A strict-correlation bound on the ground state of three electrons hopping on 8 sites of a square lattice

A finite lattice model has three spin-polarized electrons, at most one per site. The sites are A (1,0), B (2,0), C (1,1), D (1,2), E (2,2), F (0,3), G (1,3), H (2,3):

    A B
    C
    D E
  F G H

The Coulomb pair energy 60/r is rounded to w = 60, 42, 30, 27, 20, 19, 17 at squared distances r² = 1, 2, 4, 5, 9, 10, 13. An attraction −w to each of D and H (−90 on the site itself) gives the rounded site energies v = A −49, B −47, C −87, D −132, E −120, F −72, G −120, H −132. With n_i counting the particles on site i, the Hamiltonian is Ĥ = T + Σ v_i n_i + W, where W is the total repulsion and T hops with amplitude −t = −20 along the bonds AB, AC, CD, DE, DG, EH, FG, GH. E₀ is its lowest eigenvalue.

Bounds are rounded outwards (lower ones down, upper ones up). Gaps come from the printed numbers.

The pair energies are
   B  C  D  E  F  G  H
A 60 60 30 27 19 20 19
B    42 27 30 17 19 20
C       60 42 27 30 27
D          60 42 60 42
E             27 42 60
F                60 30
G                   60

Upper bounds. Without hopping, a best configuration (list of occupied sites) is ADH, with repulsion 30 + 19 + 42 = 91 and site energy −313, so E₀ ≤ −222. A trial vector from diagonalizing 56 states gives E₀ ≤ −288.49, with ⟨n⟩ = A 0.20, B 0.06, C 0.43, D 0.42, E 0.37, F 0.25, G 0.60, H 0.67. Gaps are relative to the 66.49 that hopping gains.

Lower bounds. For any potential u, Ĥ = (T + Σ (v_i + u_i) n_i) + (W − Σ u_i n_i). The first part describes free fermions, and is at least the sum of its lowest filled levels, which are rounded down here. The second is classical, and is at least its minimum over the 56 configurations.
1. Take u = 0. The filled levels sum to −168.94 − 136.34 − 123.96 = −429.24. The classical minimum is 67, at BFH. So E₀ ≥ −362.24 (gap 111%).
2. Take u = −v, which leaves bare hopping. The filled levels sum to −45.71 − 29.07 − 13.77 = −88.55. The classical minimum is 91 − 313 = −222, at ADH (tied with BDH, CDH, CGH, DEH, DFH and DGH). So E₀ ≥ −310.55 (gap 33%).
3. Take the mean field of the trial occupations, Σ_{j≠i} w_ij ⟨n_j⟩, rounded and shifted: u = (0, 1, 17, 49, 42, 19, 33, 19). The filled levels sum to −136.63 − 104.94 − 89.81 = −331.38. The classical minimum is 73 − 61 = 12, at AEF (tied with BEF). So E₀ ≥ −319.38 (gap 46%).
4. Maximize over u, which is Kohn–Sham theory with the strictly correlated functional, and round: u = (2, 0, 27, 60, 60, 25, 61, 63). The filled levels sum to −110.09 − 84.95 − 68.76 = −263.80. The classical minimum is 91 − 125 = −34, at ADH (tied with AEG, BDH, CEG, CGH and DFH). So E₀ ≥ −297.80 (gap 14%).

Before u is rounded, mixtures of the free ground states and of the classical minima share one density, A 0.24, B 0.10, C 0.42, D 0.49, E 0.42, F 0.24, G 0.51, H 0.58 (uncertified). The gap of 9.31 has two sources: the trial vector lies 1.87 above step 4's sum of levels and 7.44 above its classical minimum. Eight of the vector's likeliest configurations are
configuration | repulsion W | Σu | W − Σu above its minimum | probability
CGH | 30 + 27 + 60 = 117 | 151 | 0 | 0.164
CEG | 42 + 30 + 42 = 114 | 148 | 0 | 0.109
DGH | 60 + 42 + 60 = 162 | 184 | 12 | 0.103
DFH | 42 + 42 + 30 = 114 | 148 | 0 | 0.079
CFH | 27 + 27 + 30 = 84 | 115 | 3 | 0.066
AGH | 20 + 19 + 60 = 99 | 126 | 7 | 0.063
DEG | 60 + 60 + 42 = 162 | 181 | 15 | 0.057
ADH | 30 + 19 + 42 = 91 | 125 | 0 | 0.047

Changing the hopping, with u optimized anew and each gap relative to that hopping's gain:
t | E₀ ≥, with u = 0 | E₀ ≥, best u | E₀ ≤ | gap
1 | −317.4 | −225.16 | −223.99 | 59%
3 | −319.8 | −232.10 | −228.92 | 46%
10 | −334.9 | −258.58 | −251.22 | 25%
20 | −362.3 | −297.80 | −288.49 | 14%
30 | −393.9 | −339.15 | −328.62 | 9.9%
100 | −671.7 | −639.64 | −630.06 | 2.3%